Bounds on the charge gap of p-quaterphenyl in the Hubbard model

The molecule is C₂₄H₁₈, with the SMILES c1ccc(-c2ccc(-c3ccc(-c4ccccc4)cc3)cc2)cc1. Its 24 carbons, numbered in that order, have one π orbital each, and the 27 bonds are 1–2–…–18, 19–20, 21–22, 23–24, 1–24, 4–23, 5–22, 8–21, 9–20, 12–19 and 13–18. The Hamiltonian is H = −t Σ hᵢⱼ + U Σ nᵢ↑nᵢ↓, where hᵢⱼ = Σσ (c†ᵢσ cⱼσ + h.c.) hops along a bond. Here t = 1 and U = 4, so energies are in units of t.

E(N) is the lowest energy of this finite lattice model with N π electrons and any spin. We bound Δ = E(25) + E(23) − 2E(24), the model's ionization energy less its electron affinity.

Bounds are rounded outwards (lower ones down, upper ones up). Differences and percentages come from the printed numbers.

The Hückel levels are ±2.3751, ±2.2594, ±2.0717, ±1.8197, ±1.5152, ±1.1752, ±1 (four times), ±0.8284 and ±0.5361, so 24 free electrons close a shell below a gap of 1.0722. The graph is bipartite, so particle–hole symmetry gives E(25) = E(23) + 4.

energy | N = 23 | N = 24 | N = 25 | second difference
free electrons | −32.6255 | −33.1616 | −32.6255 | 1.0722
least interaction energy | 0 | 0 | 4 | 4
best determinant found (upper bounds) | −13.375 | −12.510 | −9.375 | 2.270
matrix-product state (upper bounds) | −16.712 | −15.526 | −12.712 | 1.628

To prove Δ > 0, lower bounds on E(23) and E(25) must add up to more than 2×(−15.526) = −31.052. For each N we minimize ⟨H⟩ over moments for which ⟨A†B⟩ is a positive semidefinite matrix and ⟨A†(Σnᵢ − N)⟩ = 0, averaging over the 32 permutations of the atoms that preserve H, and verify the dual solution in interval arithmetic. For N = 23 and 25 every multiplet has a member with total Sᶻ = ½, so that is fixed too. Rung 0 draws A and B from 1, cᵢσ, nᵢ, nᵢ↑nᵢ↓, cᵢ↑cᵢ↓ and the spins Sᵢ, and each later rung adds a family, all together with adjoints, spin-rotated images and i ↔ j.

rung | added | most moments | seconds | E(23) ≥ | E(24) ≥ | E(25) ≥ | Δ ≥ | Δ ≤
0 | – | 898 | 2.7 | −32.626 | −33.162 | −28.626 | −30.200 | 36.900
1 | nᵢ↓cᵢ↑ on the 24 atoms | 1294 | 3.5 | −19.255 | −17.747 | −15.255 | −3.458 | 6.070
2 | Sᶻᵢcⱼ↑ + S⁻ᵢcⱼ↓ on the 27 bonds | 2759 | 25 | −18.175 | −16.632 | −14.175 | −1.298 | 3.840

No rung decides the sign of Δ, which the trial states put at 1.628. The last brackets on the three energies are 1.463, 1.106 and 1.463 wide, which makes that on Δ 5.138 wide, or 316% of the trial states' |Δ|.

Rung 2 gives these bounds when it is told less about the sector.

rung 2 with | E(23) ≥ | E(24) ≥ | E(25) ≥ | Δ ≥ | Δ ≤
no condition on Sᶻ | −18.230 | −16.632 | −14.230 | −1.408 | 3.840
only ⟨Σnᵢ⟩ = N | −18.230 | −16.632 | −14.230 | −1.408 | 3.840

These are some of the last rung's uncertified moments, with the symmetry-averaged trial states' in brackets.

moment | N = 23 | N = 24 | N = 25
⟨n₁⟩ | 0.961 (0.976) | 1.000 (1.000) | 1.039 (1.024)
⟨n₂⟩ | 0.964 (0.985) | 1.000 (1.000) | 1.036 (1.015)
⟨n₃⟩ | 0.961 (0.974) | 1.000 (1.000) | 1.039 (1.026)
⟨n₄⟩ | 0.952 (0.959) | 1.000 (1.000) | 1.048 (1.040)
⟨n₅⟩ | 0.948 (0.923) | 1.000 (1.000) | 1.052 (1.077)
⟨n₆⟩ | 0.961 (0.956) | 1.000 (1.000) | 1.039 (1.044)
⟨n₇⟩ | 0.960 (0.949) | 1.000 (1.000) | 1.040 (1.051)
Σ⟨nᵢ↑nᵢ↓⟩ | 2.103 (2.503) | 2.514 (2.790) | 3.103 (3.503)

For other values of U rung 2 gives:

U | E(23) | E(24) | E(25) | Δ ≥ | trial Δ | Δ ≤
1 | [−27.689, −27.504] | [−27.670, −27.546] | [−26.689, −26.504] | 0.714 | 1.084 | 1.332
2 | [−23.708, −23.147] | [−23.125, −22.718] | [−21.708, −21.147] | 0.020 | 1.142 | 1.956
8 | [−12.672, −10.482] | [−10.057, −8.695] | [−4.672, −2.482] | 0.046 | 4.426 | 7.150
16 | [−8.562, −6.563] | [−5.382, −4.504] | [7.438, 9.437] | 7.884 | 11.882 | 13.638